The magnetization curve of the spin-3/2 XXZ chain with single-ion anisotropy

Each site n ∈ ℤ has a spin Sₙ of length 3/2 (ħ = 1), and

H = H₀ − h Sᶻ_total, with H₀ = Σₙ [SˣₙSˣₙ₊₁ + SʸₙSʸₙ₊₁ + 3 SᶻₙSᶻₙ₊₁ + (Sᶻₙ)²].

Bound M, the ground state's Sᶻ per site, for h ≥ 0.

Bounds on energies, M and h are rounded outwards (lower ones down, upper ones up). Widths come from the printed bounds.

Let e(h) be the ground-state energy per site. At h = 6, the translates of

K = 0.3 (Sˣ₁Sˣ₂ + Sʸ₁Sʸ₂) + 0.4 (Sˣ₂Sˣ₃ + Sʸ₂Sʸ₃) + 0.3 (Sˣ₃Sˣ₄ + Sʸ₃Sʸ₄) + 0.9 Sᶻ₁Sᶻ₂ + 1.2 Sᶻ₂Sᶻ₃ + 0.9 Sᶻ₃Sᶻ₄ + 0.1 (Sᶻ₁)² + 0.4 (Sᶻ₂)² + 0.4 (Sᶻ₃)² + 0.1 (Sᶻ₄)² − Sᶻ₁ − 2 Sᶻ₂ − 2 Sᶻ₃ − Sᶻ₄

add up to H. The lowest sectors of K begin at −4.805 for total Sᶻ = 0 (44 states), −4.830 for 1 (40), −4.851 for 2 (31) and −4.739 for 3 (20). So e(6) ≥ −4.851.

Below, L ≤ e comes in the same way from clusters of up to six spins, with optimized weights. These are separate certificates, which are not printed, and L(6) = −4.753 improves on the bound from K. A matrix-product state with ⟨H₀⟩ ≤ ε and magnetization m (both rounded safely) gives e ≤ U = ε − hm, rounded up. Reversing all spins shows that M ≥ 0 for h > 0. A ground state at h is a trial state at h′, so (h′ − h)M ≤ U(h) − L(h′), and the best h′ on each side gives the last column. A cluster certificate proves M = 1.5 for h > 14.001.

h | ε | m | U | L | proved M
0 | −4.71091 | 0 | −4.71091 | −4.71151 | within ±0.0023
1.5 | −4.7109 | 0 | −4.7109 | −4.7143 | 0 to 0.0074
3 | −4.7109 | 0 | −4.7109 | −4.722 | 0 to 0.015
4.5 | −4.7109 | 0 | −4.7109 | −4.735 | 0 to 0.029
6 | −4.7109 | 0 | −4.7109 | −4.753 | 0 to 0.49
7.5 | −0.566 | 0.6405 | −5.3697 | −5.44 | 0.41 to 0.78
9 | 0.9365 | 0.823 | −6.4705 | −6.53 | 0.68 to 0.95
10.5 | 2.6566 | 0.9995 | −7.8381 | −7.891 | 0.87 to 1.12
12 | 4.4016 | 1.1549 | −9.4572 | −9.504 | 1.04 to 1.26
13.5 | 6.6116 | 1.3273 | −11.3069 | −11.334 | 1.20 to 1.47
15 | 9 | 1.5 | −13.5 | −13.5 | 1.5

The trial energy −4.71091 exceeds L(6) by at most 0.0421, so M ≤ 0.0421/(6 − h) below 6. For 0 < h ≤ 4.5, this keeps M within 0 to 0.029. The trial state at h = 0 has, averaged over n, ⟨SˣₙSˣₙ₊₁ + SʸₙSʸₙ₊₁⟩ = −0.436, ⟨SᶻₙSᶻₙ₊₁⟩ = −2.148 and ⟨(Sᶻₙ)²⟩ = 2.169.

At h = 3, the rows 0 and 6 give (−4.71151 + 4.7109)/3 ≤ M ≤ (−4.7109 + 4.753)/3. That interval depends on the cluster as follows. The row S₁…S₄ beats the −4.851 of K on the same cluster, because K has simple weights in place of the optimal ones.

cluster | L(0) | L(6) | M(3) | width, as a part of saturation | time
S₁S₂ | −5.303 | −5.646 | 0 to 0.32 | 21% | 0.04 s
S₁S₂S₃ | −4.725 | −4.985 | 0 to 0.092 | 6.1% | 0.1 s
S₁…S₄ | −4.721 | −4.811 | 0 to 0.034 | 2.3% | 0.7 s
S₁…S₅ | −4.71183 | −4.775 | 0 to 0.022 | 1.5% | 1 s
up to 6 spins | −4.71151 | −4.753 | 0 to 0.015 | 1.0% | 15 s

The rounded table can't prove an exactly flat plateau, but it limits how wide one can be. A state of magnetization M has ⟨H₀⟩ ≥ L + hM for every row of the first table. To be a ground state it must lie at or below every trial energy, which is possible only between the fields listed here for chosen values of M.

M | ⟨H₀⟩ ≥ | lowest h | highest h
0 | −4.71151 | 0 | (−0.566 + 4.71151)/0.6405 ≤ 6.48
1/2 | −1.69 | (−1.69 + 4.71091)/0.5 ≥ 6.04 | (−0.566 + 1.69)/(0.6405 − 0.5) ≤ 8.00
1 | 2.609 | (2.609 − 0.9365)/(1 − 0.823) ≥ 9.44 | (4.4016 − 2.609)/(1.1549 − 1) ≤ 11.58